A moment hierarchy for spins 1/2 on a ring of 18 with second-neighbour bonds

All 18 sites have spin s = 1/2. H = Σ J Sᵢ·Sⱼ over 36 bonds:
J = 3 on 1–3, 1–17, 2–4, 2–18, 3–5, 4–6, 5–7, 6–8, 7–9, 8–10, 9–11, 10–12, 11–13, 12–14, 13–15, 14–16, 15–17, 16–18
J = 2 on the path 1–2–…–18, 1–18
It has 262,144 states and 36 site symmetries. Enclose its ground-state energy E₀.

Bounds are rounded outwards (lower ones down, upper ones up), and μ is rounded up. Gaps and percentages come from the printed bounds.

Luttinger–Tisza. The matrix J has det(x − J) = (x + 5)²(x + 1)²(x − 2)(x − 10)(x³ − 21x + 17)²(x³ − 57x − 107)². Its lowest eigenvalue is about −6.3327 (2-fold), so J + μ ⪰ 0 for μ = 6.333. Then H + ½Σ μSᵢ² is a sum of squares, and E₀ ≥ −½Σ μ s(s+1) = −½(18×6.333×0.75) ≥ −42.748. With s² instead, unentangled states have ⟨H⟩ ≥ −14.250.

Or split H into solvable pieces and their symmetry images, and add up the minima. S(A) sums the spins on the sites A:
  S₁·S(3,17) ≥ −(1/2)×(1 + 1) = −1 [18 images]
  0.5 S(1,2,3)² ≥ 0.5×(1/2)×(3/2) = 0.375 [18 images]
Pairs in several pieces get their full J: 2×1 = 2 on 1–2; 3×1 = 3 on 1–3 (and pairs equivalent by symmetry). Subtract the squares' s(s+1) terms, 27×0.75 = 20.25. So E₀ ≥ −18×1 + 18×0.375 − 20.25 = −31.5. Luttinger–Tisza's optimum would make S₁·S(3,17) ≈ −1.41, below its minimum.

Singlets on 1–17, 2–18, 3–4, 5–7, 6–8, 9–11, 10–12, 13–15, 14–16 give E₀ ≤ −8×2.25 − 1.5 = −19.5.

Matrix-product states of spin 0 keeping 10, 30, 100 and 126 multiplets (1 s) certify E₀ ≤ −24.441, −24.774, −24.782 and −24.782. From below, minimize ⟨H⟩ over moments that obey ⟨O†O⟩ ≥ 0 for O in a growing span of operators, and two commutator conditions that any ground state meets. Quadratics are Sᵢ·Sⱼ, Sᵢ×Sⱼ and the symmetric traceless tensors SᵢᵃSⱼᵇ. Gaps are relative to the best trial energy, −24.782:
  the identity and the 18 spins, which is Luttinger–Tisza with the best μ (9 moments, <0.1 s): E₀ ≥ −42.747, gap 72%
  + quadratics on the 36 bonds (75 moments, <0.1 s): E₀ ≥ −26.862, gap 8.4%
  + quadratics on 72 pairs within distance 2 (198 moments, 0.2 s): E₀ ≥ −26.178, gap 5.6%
  + quadratics on all 153 pairs (317 moments, 0.4 s): E₀ ≥ −25.523, gap 3.0%
  + ⟨[H, Sᵢ·Sⱼ×Sₖ]⟩ = 0 (317 moments, 0.3 s): E₀ ≥ −25.482, gap 2.8%
  + ⟨[O†, [H, O]]⟩ ≥ 0 (317 moments, 2 s): E₀ ≥ −25.398, gap 2.5%
  + Sᵢ(Sⱼ·Sₖ) and Sᵢ·Sⱼ×Sₖ on connected sites (1064 moments, 3 s): E₀ ≥ −25.014, gap 0.94%
So −1.3897 ≤ E₀/18 ≤ −1.3767. Entanglement gains at least −14.25 + 24.782 = 10.532, and the enclosure's width, 0.232, is 2.2% of that.

The quadratics gain 17.224 in reaching −25.523. That bound falls to −25.828 (2% of the gain lost) without Sᵢ·Sⱼ, falls to −26.072 (3% of the gain lost) without Sᵢ×Sⱼ and falls to −25.609 (under 1% of the gain lost) without the tensors.

Uncertified mean ⟨Sᵢ·Sⱼ⟩ in the last relaxation (trial state in brackets), for 135 of the 153 pairs:
  distance 1: −0.074 (−0.081) on 18 pairs like 1–2, −0.414 (−0.405) on 18 pairs like 1–3
  distance 2: 0.090 (0.095) on 18 pairs like 1–4, 0.148 (0.141) on 18 pairs like 1–5
  distance 3: −0.104 (−0.110) on 18 pairs like 1–6, −0.096 (−0.085) on 18 pairs like 1–7
  distance 4: 0.108 (0.108) on 18 pairs like 1–8
  distance 5: −0.111 (−0.113) on 9 pairs like 1–10
The pieces' gap of 27% arises as the trial state's unrounded correlations give S₁·S(3,17) ≈ −0.81 against −1 and 0.5 S(1,2,3)² ≈ 0.56 against 0.375.

With ⟨H⟩ at most the trial energy, quadratics and commutators certify that in any ground state ⟨Sᵢ·Sⱼ⟩, averaged over the 18 pairs like 1–2, is in [−0.128, −0.032], out of [−0.75, 0.25]. Likewise S(S+1) ≤ 1.8, so the total spin is 0.